A three-state model of the C2–O3 π bond order in FCHO, bounded by hand

CHFO is the planar all-trans zigzag F–CH–O, numbered 1 to 3 in that order. Its chain bonds lie in the yz plane at ±30° to +y, with the even atoms towards +z, and all its angles are 120°. It has F1–C2 = 1.33, C2–O3 = 1.19 and C–H = 1.09 Å. Take the Coulomb Hamiltonian Ĥ of 4 π electrons (20 more are frozen) in 3 orbitals: π₁² π₂² of Hartree–Fock (RHF) in cc-pVDZ, and the virtual π combination closest to the STO-3G space. A is the C2–O3 π bond order, ½(u†v + v†u) summed over spin, for their atomic p_x orbitals u and v. Atomic orbitals are the valence STO-3G functions, projected on the active orbitals and Löwdin-orthogonalized.

Keep only the RHF determinant Φ and the normalized parts π₂² → π₃² of ĤΦ and π₂ → π₃ of AΦ. In that order, rounding defines a finite model. With rows separated by semicolons, the energy above Φ's, in 0.01 Eh, is
H = [0, 14, 0; 14, 90, 12; 0, 12, 54],
and A = 0.907 + 0.1B, with
B = [0, 0, 3; 0, −16, 3; 3, 3, −8].
Enclose ⟨B⟩ in the lowest eigenvector ψ of H, whose eigenvalue is E₀. Bounds are rounded outwards.

The bounds on s² and 2sΔ, and the second proof's energy U, are rounded up before they are used. Widths and the percentage come from the printed numbers.

Without its first row and column, H has Gershgorin discs that start at 90 − 12 = 78 and 54 − 12 = 42. By interlacing, its second eigenvalue is at least β = 42. The discs of B give −19 ≤ B ≤ 3. A trial vector with mean energy U and variance σ² is within an angle of ψ whose sine s obeys s² ≤ σ²/(σ² + (β − U)²). If B has mean b and variance Δ² in it, splitting ψ along and across it gives b − 2sΔ − s²(b + 19) ≤ ⟨B⟩ ≤ b + 2sΔ + s²(3 − b).

Φ itself has U = b = 0, σ² = 14² = 196 and Δ² = 3² = 9. So s² ≤ 196/(196 + 42²) ≈ 0.100, 2sΔ ≤ 1.90, and ⟨B⟩ lies in [−3.8, 2.2].

First-order perturbation theory gives (1, −14/90, 0/54), and 20 times that rounds to v = (20, −3, 0). Then v·v = 409, Hv = (−42, 10, −36) and Bv = (0, 48, 51), so U = −870/409 ≈ −2.12714, σ² = 3160/409 − U² ≈ 3.2014, b = −144/409 ≈ −0.352 and Δ² = 4905/409 − b² ≈ 11.87. So s² ≤ 3.2014/(3.2014 + 44.127²) ≈ 0.00165, 2sΔ ≤ 0.280, and ⟨B⟩ lies in [−0.67, −0.06].

Correcting each entry but the first by its residual over H_ii − U gives (20, −3 − 3.6/92.1, 36/56.1), and 5 times that rounds to v = (100, −15, 3). Then v·v = 10234, Hv = (−210, 86, −18) and Bv = (9, 249, 231), so U = −22344/10234 ≈ −2.183311, σ² = 51820/10234 − U² ≈ 0.29667, b = −2142/10234 ≈ −0.209 and Δ² = 115443/10234 − b² ≈ 11.24. So s² ≤ 0.29667/(0.29667 + 44.183²) ≈ 0.000152, 2sΔ ≤ 0.0827, and ⟨B⟩ lies in [−0.30, −0.12].

Correcting each entry but the first by its residual over H_ii − U gives (100, −15 − 53.3/92.2, 3 + 11.5/56.2), and 5 times that rounds to v = (500, −78, 16). Then v·v = 256340, Hv = (−1092, 172, −72) and Bv = (48, 1296, 1138), so U = −560568/256340 ≈ −2.18681439, σ² = 1227232/256340 − U² ≈ 0.0053594, b = −58880/256340 ≈ −0.230 and Δ² = 2976964/256340 − b² ≈ 11.56. So s² ≤ 0.0053594/(0.0053594 + 44.187²) ≈ 2.75×10⁻⁶, 2sΔ ≤ 0.0113, and ⟨B⟩ lies in [−0.242, −0.218].

A second proof needs no gap. If H + λB − L is positive, its mean in ψ gives λ⟨B⟩ ≥ L − E₀ ≥ L − U, with U = −2.18681 from the last v. Each L is just under the lowest eigenvalue of H + λB, found numerically, at the best of 12 round λ of each sign. For λ = 0.02 and L = −2.19147 that matrix is [2.19147, 14, 0.06; 14, 91.87147, 12.06; 0.06, 12.06, 56.03147]. Eliminating from the last row up, exactly but shown rounded, leaves [2.191406, 13.987086; 13.987086, 89.275722], and finally 2.191406 − 13.987086²/89.275722 ≈ 9×10⁻⁶. All pivots are positive, so ⟨B⟩ ≥ (−2.19147 + 2.18681)/0.02 = −0.233.

For λ = −0.02 and L = −2.18248 that matrix is [2.18248, 14, −0.06; 14, 92.50248, 11.94; −0.06, 11.94, 56.34248]. Eliminating from the last row up, exactly but shown rounded, leaves [2.182416, 14.012715; 14.012715, 89.972176], and finally 2.182416 − 14.012715²/89.972176 ≈ 6×10⁻⁶. All pivots are positive, so ⟨B⟩ ≤ (−2.18248 + 2.18681)/(−0.02) = −0.2165.

The second proof's interval is 1.5 times narrower than the first proof's best. Together they put ⟨B⟩ in [−0.233, −0.218], and this model's ⟨A⟩ in [0.8837, 0.8852]. Diagonalization (uncertified) gives E₀ = −2.18691, a second eigenvalue of 50.7 against β = 42, and ⟨B⟩ = −0.225, of whose size the width is 6.7%. With all ¹A′ states of these orbitals, ⟨A⟩ would be 0.87; the bounds cover neither the truncation nor the rounding.